Quantum energy of scalar vibrations on a three-dimensional net with coordination 6 and 8 at T = 1/4

The infinite net has sites A and B in each cell (r₁,r₂,r₃). The bonds are A–A(1,0,0), A–A(0,0,1), A–B, A–B(0,−1,0), A–B(0,0,−1), A–B(−1,−1,0), B–B(0,0,1) and their translates, where a bare letter means cell 0. Each site has one displacement u, with mass 1. Bonds have energy ½κ(u − u′)², with κ = 1 on every bond. With ħ and Boltzmann's constant 1, bound W, the excess of the quantum over the classical mean energy per mode.

Bounds are rounded outwards (lower ones down, upper ones up), and the gaps between them come from the printed numbers. The factor by which the site weights grow is rounded up to a multiple of 1/2.

W is the mean of g = T(y coth y − 1), y = 2√x, over the eigenvalues x = ω² of D, the matrix of force constants. As a sum of 2Tx/(x + ν²) over Matsubara frequencies ν, g(x) has derivatives of alternating sign. The absolute entries of D map the site weights (3, 2) to (44, 28), at most 15 times as much, so x ≤ 15.

Summing the squares in a row of Dᵏ gives the diagonal of D²ᵏ.
At A, D²: 8² + 8×1² = 72; D⁴: 72² + 4×15² + 2×13² + 2×12² + 10×2² + 18×1² = 6768; D⁶: 686² + 2×191² + 2×187² + 2×141² + 2×121² + 4×43² + 2×38² + 4×37² + 2×22² + 2×21² + 2×20² + 12×17² + 30×3² + 12×2² + 18×1² = 704754.
At B, D²: 6² + 6×1² = 42; D⁴: 42² + 2×13² + 2×12² + 2×11² + 6×2² + 18×1² = 2674; D⁶: 324² + 2×141² + 2×121² + 2×103² + 2×38² + 4×37² + 2×20² + 4×17² + 10×16² + 2×15² + 4×4² + 22×3² + 4×2² + 26×1² = 208872.

For k = 0, 1, …, the moments mₖ = ⟨xᵏ⟩ begin 1, 7, 57, 505, 4721, 45807, 456813, 4653089. The means of (15 − x)xᵏ begin 8, 48, 350, 2854, 25008, 230292.

A Gauss, Radau or Lobatto rule replaces the spectrum by a few weighted nodes with the same moments up to order K, fixing none, one or both ends of x's range as nodes. The others are the roots of a polynomial that is orthogonal under the weight which vanishes at those ends. The rule integrates a Hermite interpolant of g, whose remainder has one sign, so rules with a node at 0 give lower bounds and the others upper bounds.
K = 1: Lobatto gives (8/15) g(0) + (7/15) g(15), so W ≥ 0.787.
   Gauss gives g(7), so W ≤ 1.073.
K = 2: Radau gives (8/57) g(0) + (49/57) g(57/7), so W ≥ 1.011.
   Radau gives (8/9) g(6) + (1/9) g(15) ≈ 0.867 + 0.187, so W ≤ 1.054.
K = 3: Lobatto gives (248/2625) g(0) + 0.8540 g(175/24) + (143/2775) g(15) ≈ 0 + 0.9396 + 0.0869, so W ≥ 1.026.
   Gauss, from the roots of 4x² − 53x + 143, gives 0.4343 g((53 − √521)/8) + 0.5657 g((53 + √521)/8) ≈ 0.314 + 0.729, so W ≤ 1.043.
K = 4: Radau, from the roots of 143x² − 2131x + 7036, gives (135/3518) g(0) + 0.513666 g(4.93802) + 0.447960 g(9.96408) ≈ 0 + 0.442466 + 0.595028, so W ≥ 1.0374.
   Radau, from the roots of 124x² − 1508x + 3623, gives 0.3516 g(3.296) + 0.6332 g(8.866) + (135/8903) g(15) ≈ 0.2317 + 0.7844 + 0.0256, so W ≤ 1.0417.
K = 5: Lobatto, from the roots of 3623x² − 50371x + 151871, gives 0.02863 g(0) + 0.4442 g(4.421) + 0.5204 g(9.482) + 0.006798 g(15) ≈ 0 + 0.3561 + 0.6711 + 0.0115, so W ≥ 1.0387.
   Gauss, from the roots of 27x³ − 523x² + 2927x − 4313, gives 0.18737 g(2.3202) + 0.49893 g(6.5681) + 0.313703 g(10.4820) ≈ 0.09651 + 0.51465 + 0.42940, so W ≤ 1.0406.
K = 6: Radau, from the roots of 21565x³ − 463249x² + 3016253x − 5684863, gives 0.01512 g(0) + 0.27271 g(3.3016) + 0.46819 g(7.4221) + 0.243977 g(10.7579) ≈ 0 + 0.17993 + 0.52073 + 0.33912, so W ≥ 1.03978.
   Radau, from the roots of 32605x³ − 592093x² + 3054521x − 4054891, gives 0.150380 g(2.05048) + 0.464454 g(5.99918) + 0.382853 g(10.1099) + 0.00231276 g(15) ≈ 0.07078 + 0.45275 + 0.51295 + 0.00390, so W ≤ 1.04038.

Gaps are relative to the last row's midpoint, W ≈ 1.04, and some odd K are skipped.
K | W ≥ | W ≤ | gap/W
6 | 1.03978 | 1.04038 | 0.058%
7 | 1.03992 | 1.04020 | 0.027%
8 | 1.040061 | 1.040160 | 0.0095%
10 | 1.040106 | 1.040122 | 0.0015%
12 | 1.0401129 | 1.0401157 | 0.00027%
14 | 1.04011402 | 1.04011448 | 4.4×10⁻⁵%
These rules and 16 exact moments took 0.1 s. The Wigner–Kirkwood series begins 7/3 − 76/15 + 3232/189 − 302144/4725 ≈ −49.58, with growing terms. At K = 8, knowing only x ≤ 30 gives W ≤ 1.040177, and having no ceiling W ≤ 1.040192, which multiply the gap by 1.2 and 1.3.

The derivatives of √x and ln x alternate too, so the K = 14 rules put the zero-point energy per mode at 1.28871 ≤ ⟨ω⟩/2 ≤ 1.28895. For the classical free energy T⟨ln(ω/T)⟩ they give only the upper bound 0.5749, since the lower rule has a node at ω = 0.